Free energy of the face-cubic antiferromagnet on the honeycomb lattice

The infinite honeycomb lattice has sites A and B in each cell (x,y). The bonds are A–B, A–B(−1,0), A–B(0,−1) and their translates, where a bare letter means cell 0. Each site has a unit vector along one of the axes X, Y, Z or their opposites x, y, z, and cᵢⱼ is the scalar product of two of them. The Boltzmann weight has a factor (1/3)^cᵢⱼ for each bond. Z sums these weights on a box of N sites with free boundaries. Bound p = lim (ln Z)/N, which is −βf per site.

Bounds are rounded outwards (lower ones down, upper ones up). Gaps and percentages come from the printed numbers.

Give the states X, Y, Z, x, y, z independent probabilities (9/130, 9/130, 93/130, 9/130, 9/130, 1/130) on A; (9/130, 9/130, 1/130, 9/130, 9/130, 93/130) on B. By Gibbs–Bogoliubov, p is at least any state's entropy plus its mean log weight, here 1.01652 − 0.75124 ln(1/3), so p ≥ 1.8418.

Order the sites by y, then x, then letter, and write the weight as a product of one factor W per site, which depends on that site and on a few earlier ones, its shield. Summing over the last site turns its W into a number R(shield), and so on backwards, so each site multiplies Z by between min R and max R. Moving a positive factor from some sites in one W to their translates in another leaves p unchanged, and can make R more even. Each site is numbered 0, and its shield 1, 2, … is the first k of its list, but always includes those before the semicolon, with which it interacts.
A: B(−1,0), B(0,−1); B(1,−1), B(2,−1), B(3,−1), B(−2,0)
B: A; B(1,−1), B(−1,0), B(2,−1), B(3,−1), B(−2,0)
Shield states are listed up to rotations and reflections of all the spins together.

With nothing moved, only the sites that interact with site 0 matter.
A: W = (1/3)^(c₀₁ + c₀₂), so R(XX) = 1/9 + 4 + 9 = 118/9, R(XY) = 2×1/3 + 2 + 2×3 = 26/3, R(Xx) = 6.
B: W = (1/3)^c₀₁, and R = 1/3 + 4 + 3 = 22/3 always.
Hence 6 × 22/3 ≤ e^(2p) ≤ 118/9 × 22/3, and 1.892 ≤ p ≤ 2.283.

At k = 2, move factors from 1,2 of A to 0,2 of B.
A: W = (1/3)^(c₀₁ + c₀₂) · (15/22)^c₁₂, so R(XX) = 5/66 + 4×15/22 + 135/22 = 295/33, R(XY) = 2×1/3 + 2 + 2×3 = 26/3, R(Xx) = 6×22/15 = 44/5.
B: W = (1/3)^c₀₁ · (22/15)^c₀₂, so R(XX) = 22/45 + 4 + 45/22 = 6469/990, R(XY) = 1/3 + 22/15 + 2 + 3 + 15/22 = 823/110, R(Xx) = 5/22 + 4 + 22/5 = 949/110.
Hence 26/3 × 6469/990 ≤ e^(2p) ≤ 295/33 × 949/110, and 2.018 ≤ p ≤ 2.173.

At k = 3, move factors from 1,2 of A to 0,2 of B; 2,3 of A to 3,0 of B; 1,2 of B to 0,3 of A and 1,3 of B to 0,1 of A.
A: W = (1/3)^(c₀₁ + c₀₂) · (17/25)^c₁₂ · (17/18)^c₂₃ · (20/23)^c₀₃ · (44/45)^c₀₁, so R(XXX) = 0.0607 + 4×0.6422 + 6.7981 ≈ 9.428, R(XXY) = 9.066, R(XXx) = 8.733, R(XYX) = 9.145, R(XYY) = 8.627, R(XYZ) = 8.747, R(XYx) = 8.376, R(XYy) = 8.879, R(XxX) = 9.384, R(XxY) = 8.853, R(Xxx) = 1.56173 + 4×1.38889 + 1.23518 ≈ 8.352.
B: W = (1/3)^c₀₁ · (25/17)^c₀₂ · (18/17)^c₀₃ · (23/20)^c₁₂ · (45/44)^c₁₃, so R(XXX) = 0.6105 + 4×1.1761 + 2.2660 ≈ 7.581, R(XXY) = 7.513, R(XXx) = 7.447, R(XYX) = 7.504, R(XYY) = 7.533, R(XYZ) = 7.487, R(XYx) = 7.472, R(XYy) = 0.333 + 1.389 + 2 + 3.000 + 0.720 = 7.442, R(XxX) = 7.476, R(XxY) = 7.515, R(Xxx) = 7.555.
Hence, rounding outwards, 8.352 × 7.442 ≤ e^(2p) ≤ 9.428 × 7.582, and 2.064 ≤ p ≤ 2.135.

At k = 4, move factors from 1,2 of A to 0,2 of B; 1,3 of A to 0,4 of B; 2,3 of A to 3,0 of B; 1,2 of B to 0,3 of A; 1,3 of B to 0,1 of A and 1,4 of B to 0,4 of A.
A: W = (1/3)^(c₀₁ + c₀₂) · (2/3)^c₁₂ · (21/22)^(c₁₃ + c₂₃) · (19/22)^c₀₃ · (46/47)^c₀₁ · (78/79)^c₀₄. The 48 sums run from R(XYYy) = 0.311 + 0.278 + 2×0.955 + 2.926 + 3.274 = 8.699 to R(XxXX) = 1.252 + 4×1.500 + 1.797 = 9.049.
B: W = (1/3)^c₀₁ · (3/2)^c₀₂ · (22/21)^(c₀₃ + c₀₄) · (22/19)^c₁₂ · (47/46)^c₁₃ · (79/78)^c₁₄. The 48 sums run from R(XYxy) = 0.311 + 1.401 + 2×0.979 + 3.076 + 0.684 = 7.430 to R(XXXX) = 0.658 + 4×1.198 + 2.184 = 7.634.
Hence, rounding outwards, 8.698 × 7.429 ≤ e^(2p) ≤ 9.050 × 7.635, and 2.084 ≤ p ≤ 2.118.

Next, arbitrary moved factors are optimized for each side separately, the lower one by a local search. The upper bound is then the Markov entropy decomposition, which replaces the entropy per site by that of a site given its shield. Gaps are relative to Δ = p − 1.7918, the gain over uniformly random states, which is 0.305 at the midpoint of the best bounds.
k | shield states | p ≥ | p ≤ | gap/Δ | time
1 | 4 | 1.965 | 2.283 | 104% | 0.2 s
2 | 6 | 2.034 | 2.166 | 43% | 0.2 s
3 | 22 | 2.071 | 2.124 | 17% | 0.2 s
4 | 96 | 2.0923 | 2.1007 | 2.8% | 0.6 s
5 | 472 | 2.0934 | 2.1003 | 2.3% | 7 s
6 | 2,496 | 2.0957 | 2.0972 | 0.49% | 7 s

Adding B(2,−1) for A and B(2,−1) for B at k = 4 divides the gap by 6.3, while adding B(3,−1) for A and B(3,−1) for B at k = 5 removes 18% of it. The Bethe approximation, 2.0928, lies 0.95% of Δ below the best lower bound. At k = 5, the upper bound is 2.283 with nothing moved, no better with one-site factors, 2.1017 with pairs and 2.1003 with triples, as with all factors.

The local distribution that attains the k = 6 upper bound has, uncertified, ⟨cᵢⱼ⟩ = −0.381, against −0.501 in the product state. With the weight (1/3)^(cᵢⱼ) changed to w^(cᵢⱼ), w = 10/33 gives p ≤ 2.1547 and w = 11/30 gives p ≤ 2.0455. As p is convex in ln w, with slope (3/2)⟨cᵢⱼ⟩, chords to p ≥ 2.0957 prove −0.413 ≤ ⟨cᵢⱼ⟩ ≤ −0.351, averaged over bonds. For the entropy s = p − (3/2)⟨cᵢⱼ⟩ ln(1/3) that means 1.41 ≤ s ≤ 1.52, out of ln 6 = 1.792.